Seven quantum particles joined as a network of 9 bonds: bounds from springs

Seven distinguishable particles of mass 1 move in the one-dimensional continuum at zero total momentum. They are bonded along 15, 16, 25, 26, 35, 36, 45, 46, 57, and H = Σpᵢ²/2mᵢ + Σ_bonds v(r), with ħ = 1. Bound the ground-state energy E for v = ln r and v = r.

Bounds are rounded outwards (lower ones down, upper ones up), and the constants in their formulas in the safe direction. Percentages come from the printed numbers.

If the kinetic energy is at least Σap², with each p conjugate to its bond, then E is at least the sum of the lowest levels e(a) of ap² + v. The naive split divides each particle's 1/2m equally among its bonds. Any springs kr²/2 on the bonds give a split that wastes nothing: if their ground state has ⟨r²⟩ = (1/2)D on a bond, then a = kD²/2 and p = Σₗ⟨rₗ·r⟩pₗ/⟨r²⟩ (optimized Hall–Post). In the tables D, a and e are rounded down in turn, and sums count each bond of a row. For k = 1 the normal modes' z = ω² solve (z − 2)³(z³ − 12z² + 40z − 28) = 0, and are 0.949, 2, 2, 2, 4.52, 6.53, so Σω = ΣD ≈ 9.898.
bonds | naive a | D | a
15, 25, 35, 45 | 1/4 + 1/10 = 7/20 | 1.06666 | 0.56888
16, 26, 36, 46 | 1/4 + 1/8 = 3/8 | 1.08618 | 0.58989
57 | 1/10 + 1/2 = 3/5 | 1.28677 | 0.82788

For v = ln r, scaling gives e(a) ≥ −0.529838 + (ln a)/2. The best springs obey k ∝ 1/D, solved by iteration (0.06 s) and rounded.
bond | naive e | e at k = 1 | tuned k | D | a | e
15 (×4) | −1.0548 | −0.81189 | 1 | 1.07334 | 0.57602 | −0.80565
16 (×4) | −1.0203 | −0.79375 | 0.98 | 1.09452 | 0.58700 | −0.79621
57 | −0.7853 | −0.62429 | 0.71 | 1.50630 | 0.80547 | −0.63801
Summing over bonds gives E ≥ −9.0857 (naive), −7.04685 (k = 1) and −7.04545 (tuned k). Parabolas α + 3.48 kr²/2 that touch v lie above it, so envelope theory gives Σα + (1/2)Σω ≤ −9.8999 + 4.8267 × √3.48, and E ≤ −0.8958. A Gaussian with variances sD has ⟨H⟩ ≤ 1.2067/s + 4.5 ln s − 5.1896, so E ≤ −6.6124 at s = 0.268. Write it as exp(−ρ²/4s). Any function of this hyperradius ρ sees at most −0.80447∇² + 9 ln ρ − 12.461 in 6 dimensions, the operator that reproduces those terms, so E ≤ −6.7282.
Thus −7.04545 ≤ E ≤ −6.7282. Relative to ⟨T⟩ = 4.5, the three splits fall short by 52%, 7.1% and 7.1%, and the envelope misses by 130%. Tuning the springs closes under 1% of the gap left at k = 1.

For v = r, scaling gives e(a) ≥ 1.01879 a^(1/3). The best springs obey k ∝ 1/√D, solved by iteration (0.05 s) and rounded.
bond | naive e | e at k = 1 | tuned k | D | a | e
15 (×4) | 0.7179 | 0.84416 | 1 | 1.06943 | 0.57184 | 0.84562
16 (×4) | 0.7346 | 0.85442 | 0.99 | 1.09032 | 0.58845 | 0.85373
57 | 0.8592 | 0.95662 | 0.89 | 1.35768 | 0.82026 | 0.95367
Summing over bonds gives E ≥ 6.6692 (naive), 7.75094 (k = 1) and 7.75107 (tuned k). Parabolas α + 1.52 kr²/2 that touch v lie above it, so envelope theory gives Σα + (1/2)Σω ≤ 3.0145 + 4.9019 × √1.52, and E ≤ 9.0580. A Gaussian with variances sD has ⟨H⟩ ≤ 1.2255/s + 7.5628 √s, so E ≤ 7.7923 at s = 0.472. Functions of its hyperradius see at most −0.81700∇² + 3.2183 ρ in 6 dimensions, so E ≤ 7.7793.
Thus 7.75107 ≤ E ≤ 7.7793. Relative to the best upper bound, the three splits fall short by 14%, 0.36% and 0.36%, and the envelope misses by 16%. Tuning the springs closes under 1% of the gap left at k = 1.